Density-matrix conditions for a 10-site piece of the triangular lattice in the Hubbard model

The sites, with one orbital each, lie on a triangular grid:

   1   2   3   4
 5   6       7   8
       9  10

The 14 nearest-neighbour bonds are 1–2–3–4, 5–6, 7–8, 9–10, 1–5, 1–6, 2–6, 3–7, 4–7, 4–8, 6–9 and 7–10. The Hamiltonian is H = −t Σ hᵢⱼ + U Σ nᵢ↑nᵢ↓, where hᵢⱼ = Σσ (c†ᵢσ cⱼσ + h.c.) hops along a bond. Here t = 1 and U = 4, so energies are in units of t.

We bound E₀, the lowest energy of this finite lattice model with nine electrons and any spin, by minimizing ⟨H⟩ under conditions that every two-electron density matrix obeys. The dual solutions are verified in interval arithmetic.

Bounds are rounded outwards (lower ones down, upper ones up). Gaps, gains and their percentages come from the printed numbers.

The one-electron levels are −2.965, −2.513, −1.187, −0.494, 0.236, 0.479, 1.158, 1.489, 1.594 and 2.204, so nine free electrons leave an open shell, with one in the orbital at 0.236. The best determinant found gives E₀ ≤ −7.058 and a Lanczos vector of spin 1/2 over 52,920 determinants gives E₀ ≤ −8.297, a correlation energy of 1.239.

Averaged over spin rotations and the symmetry (1↔4, 2↔3, 5↔8, 6↔7, 9↔10), the one- and two-electron density matrices have 1355 distinct entries, which fix ⟨H⟩ and are tied by ⟨Σnᵢ⟩ = 9 and ⟨c†c(Σnᵢ − 9)⟩ = 0. Condition D asks for ⟨A†A⟩ ≥ 0 for every combination A of products cc, which gives blocks of 55 singlet and 45 triplet pairs. Alone, it lets all 36 electron pairs take the ground state of two electrons with the one-body terms divided by 8. That energy is at least −0.6977 for a singlet and −0.6848 for a triplet, so E₀ ≥ 36×(−0.6977) = −25.1172. This puts 6.78 electrons in one orbital.

Q does the same for c†c†, and G for c†c less a constant, with 100 charge and 100 spin operators. T1 and T2 ask for ⟨A†A + AA†⟩ ≥ 0 with A made of ccc or of c†cc, in which three-electron terms cancel. Here their terms lie on at most two sites or on one of the 20 connected triples. Symmetry splits the blocks further.

conditions | largest block | seconds | E₀ ≥ | gap/correlation energy
DQ | 30 | 1.6 | −11.121 | 228%
DG | 50 | 3.1 | −9.194 | 72%
DQG | 50 | 3.4 | −9.107 | 65%
DQG + T1 | 65 | 5.1 | −8.922 | 50%
DQG + T2 terms within a bond | 50 | 3.0 | −9.099 | 65%
DQG + T2 terms on any two sites | 140 | 5.0 | −8.933 | 51%
DQG + T1 + T2 | 200 | 12 | −8.701 | 33%

The optima found violate the missing conditions by these lowest eigenvalues, for A with a unit vector of coefficients over distinct products of spin orbitals.

optimum | Q (singlet, triplet) | G (charge, spin) | T1 (spin ½, 3/2) | T2 (spin ½, 3/2)
D | −3.4, −3.4 | −13, −24 | −2.8, −1.9 | −12, −12
DQ | imposed | −0.45, −0.50 | −0.10, −0.056 | −0.50, −0.48
DG | −0.071, −0.012 | imposed | −0.052, −0.013 | −0.064, −0.034
DQG | imposed | imposed | −0.035, −0.016 | −0.042, −0.039
DQG + T1 | imposed | imposed | imposed | −0.022, −0.028

A most violated T2 operator at the DQG optimum has 2%, 71% and 27% of its weight on one, two and three sites. Of the 0.406 that T1 and T2 gain together, T1 alone brings 46% and T2 within bonds 2%. Taking one block out of DQG lowers its unrounded bound by 0.364 for G's spin block, 0.230 for D's singlets, 0.091 for G's charge block, 0.079 for Q's singlets and 0.008 for D's triplets, and by under 0.001 for Q's triplets. Some of the uncertified optimal moments compare with the symmetry-averaged trial state's as follows.

moment | DQ | DQG | all five | trial state
⟨n₁⟩ | 0.846 | 0.838 | 0.835 | 0.830
⟨n₂⟩ | 0.932 | 0.935 | 0.933 | 0.941
⟨n₅⟩ | 0.902 | 0.913 | 0.919 | 0.908
⟨n₆⟩ | 0.867 | 0.856 | 0.849 | 0.848
⟨n₉⟩ | 0.954 | 0.957 | 0.964 | 0.973
⟨n₁↑n₁↓⟩ | 0.016 | 0.048 | 0.062 | 0.074
⟨n₂↑n₂↓⟩ | 0.039 | 0.076 | 0.090 | 0.102
⟨n₅↑n₅↓⟩ | 0.024 | 0.048 | 0.057 | 0.067
⟨n₆↑n₆↓⟩ | 0.021 | 0.060 | 0.080 | 0.096
⟨n₉↑n₉↓⟩ | 0.045 | 0.086 | 0.097 | 0.112
⟨h₁₂⟩ | 0.640 | 0.728 | 0.713 | 0.621
⟨h₁₅⟩ | 1.167 | 0.967 | 0.974 | 1.154
⟨h₁₆⟩ | 0.849 | 0.816 | 0.825 | 0.807
⟨h₂₃⟩ | 1.250 | 1.028 | 1.091 | 1.151
⟨h₂₆⟩ | 0.641 | 0.660 | 0.679 | 0.692
⟨S₁·S₂⟩ | −0.196 | −0.147 | −0.144 | −0.098
⟨S₁·S₅⟩ | −0.688 | −0.284 | −0.285 | −0.352
⟨S₁·S₆⟩ | −0.347 | −0.135 | −0.126 | −0.101
⟨S₂·S₃⟩ | −0.762 | −0.301 | −0.318 | −0.355
natural occupation 4 | 1.816 | 1.593 | 1.582 | 1.628
natural occupation 5 | 0.815 | 0.785 | 0.797 | 0.957
natural occupation 6 | 0.244 | 0.488 | 0.492 | 0.328

As U varies, the first three rungs give these lower bounds.

U | best determinant | trial spin | E₀ ≤ | DQ | DG | DQG | last gap/correlation energy
−4 | −23.065 | 1/2 | −24.476 | −145.062 | −25.898 | −25.745 | 90%
1 | −12.050 | 1/2 | −12.194 | −12.712 | −12.286 | −12.265 | 49%
2 | −10.034 | 1/2 | −10.609 | −11.954 | −10.929 | −10.874 | 46%
4 | −7.058 | 1/2 | −8.297 | −11.121 | −9.194 | −9.107 | 65%
8 | −4.519 | 1/2 | −5.988 | −10.396 | −7.714 | −7.578 | 108%
16 | −3.012 | 1/2 | −4.425 | −9.874 | −6.924 | −6.615 | 155%